Spectral gap of a quantum graph with seven vertices and 14 wires

The wires are AB, AD, AE, AF, BC, BF, BG, CD, CF, CG, DE, DG, EF, EG of length 1. The Hamiltonian is −d²/dx², with ψ continuous and outgoing slopes that add up to zero at each vertex, so λ₁ = 0. Bound the gap λ₂. Does deleting a wire raise it or lower it?

Bounds are rounded outwards (lower ones down, upper ones up). Percentages and ratios come from the printed bounds.

The closed walk AFCGEFBGDEADCBA uses every wire once, so the graph can be cut open into a ring of length 14: λ₂ ≥ π²/49 ≥ 0.201.

From above, take ψ linear on each wire, with A = −2, B = 11, C = 7, D = −10, E = −10, F = 7, G = −3.

wire | ℓ | ∫ψ′² | ∫ψ | ∫ψ²
AB | 1 | 169 | 9/2 | 103/3
AD | 1 | 64 | −6 | 124/3
AE | 1 | 64 | −6 | 124/3
AF | 1 | 81 | 5/2 | 13
BC | 1 | 16 | 9 | 247/3
BF | 1 | 16 | 9 | 247/3
BG | 1 | 196 | 4 | 97/3
CD | 1 | 289 | −3/2 | 79/3
CF | 1 | 0 | 7 | 49
CG | 1 | 100 | 2 | 37/3
DE | 1 | 0 | −10 | 100
DG | 1 | 49 | −13/2 | 139/3
EF | 1 | 289 | −3/2 | 79/3
EG | 1 | 49 | −13/2 | 139/3
all | 14 | 1382 | 0 | 1901/3

Its mean is zero, so λ₂ ≤ 1382/(1901/3) = 4146/1901 ≤ 2.181.

On all such functions, ∫ψ′² − 2.1∫ψ² has the diagonal (1.2, 1.2, 1.2, 1.2, 1.2, 1.2, 1.2) and the off-diagonals −1.35 for ℓ = 1. Of its pivots 1.20, −0.319, 6.92, 3.18, 0.896, 1.36, 0.383, one is negative, so these functions' gap exceeds 2.1. The rest of a general ψ vanishes at the vertices, adds its energy without a cross term, and costs at least π². By Cauchy–Schwarz, 1/λ₂ ≤ 1/2.1 + 1/π², so λ₂ ≥ 1.731. Dividing the wires into equal elements, the same two arguments give:

length | nodes | lower | upper | width/upper | time
1 | 7 | 1.78 | 2.19 | 19% | 1 ms
1/2 | 21 | 1.856 | 1.949 | 4.8% | 1 ms
1/4 | 49 | 1.869 | 1.893 | 1.3% | 3 ms
1/8 | 105 | 1.8730 | 1.8786 | 0.30% | 7 ms

On a wire of length ℓ, a solution of energy k² is fixed by its end values, which allows an exact count. The number of levels below k² is Σ⌊kℓ/π⌋ plus the number of negative Gaussian pivots of the vertex matrix with diagonal Σ cot kℓ and off-diagonals −1/sin kℓ.

Here every kℓ is below π, so only the pivots count.

k | pivots, A to G | count
1.3689 | 0.819, −0.454, 3.11, 2.03, 0.398, 0.0033, 0.00062 | 1
1.369 | 0.818, −0.455, 3.11, 2.02, 0.397, −0.0042, −0.00078 | 3

The count alone gives 1.87388 ≤ λ₂ ≤ 1.87417, and its lower bound is 9.3 times the first one.

Deleting a wire removes both a connection and some length. The same count is repeated for each wire.

deleted | trial ψ at its vertices | new λ₂ ≥ | new λ₂ ≤ | change of midpoint
CD | 7, −10 | 1.4348 | 1.4349 | −23%
EF | −10, 7 | 1.4348 | 1.4349 | −23%
BG | 11, −3 | 1.4348 | 1.4349 | −23%
AB | −2, 11 | 1.4348 | 1.4349 | −23%
CG | 7, −3 | 1.6649 | 1.6650 | −11%
AF | −2, 7 | 1.6649 | 1.6650 | −11%
AD | −2, −10 | 1.4348 | 1.4349 | −23%
AE | −2, −10 | 1.6649 | 1.6650 | −11%
DG | −10, −3 | 1.6649 | 1.6650 | −11%
EG | −10, −3 | 1.4348 | 1.4349 | −23%
BC | 11, 7 | 1.6649 | 1.6650 | −11%
BF | 11, 7 | 1.6649 | 1.6650 | −11%
CF | 7, 7 | 1.4348 | 1.4349 | −23%
DE | −10, −10 | 1.6649 | 1.6650 | −11%

Among these, the largest fall is 23%, for CD, EF, BG, AB, AD, EG or CF.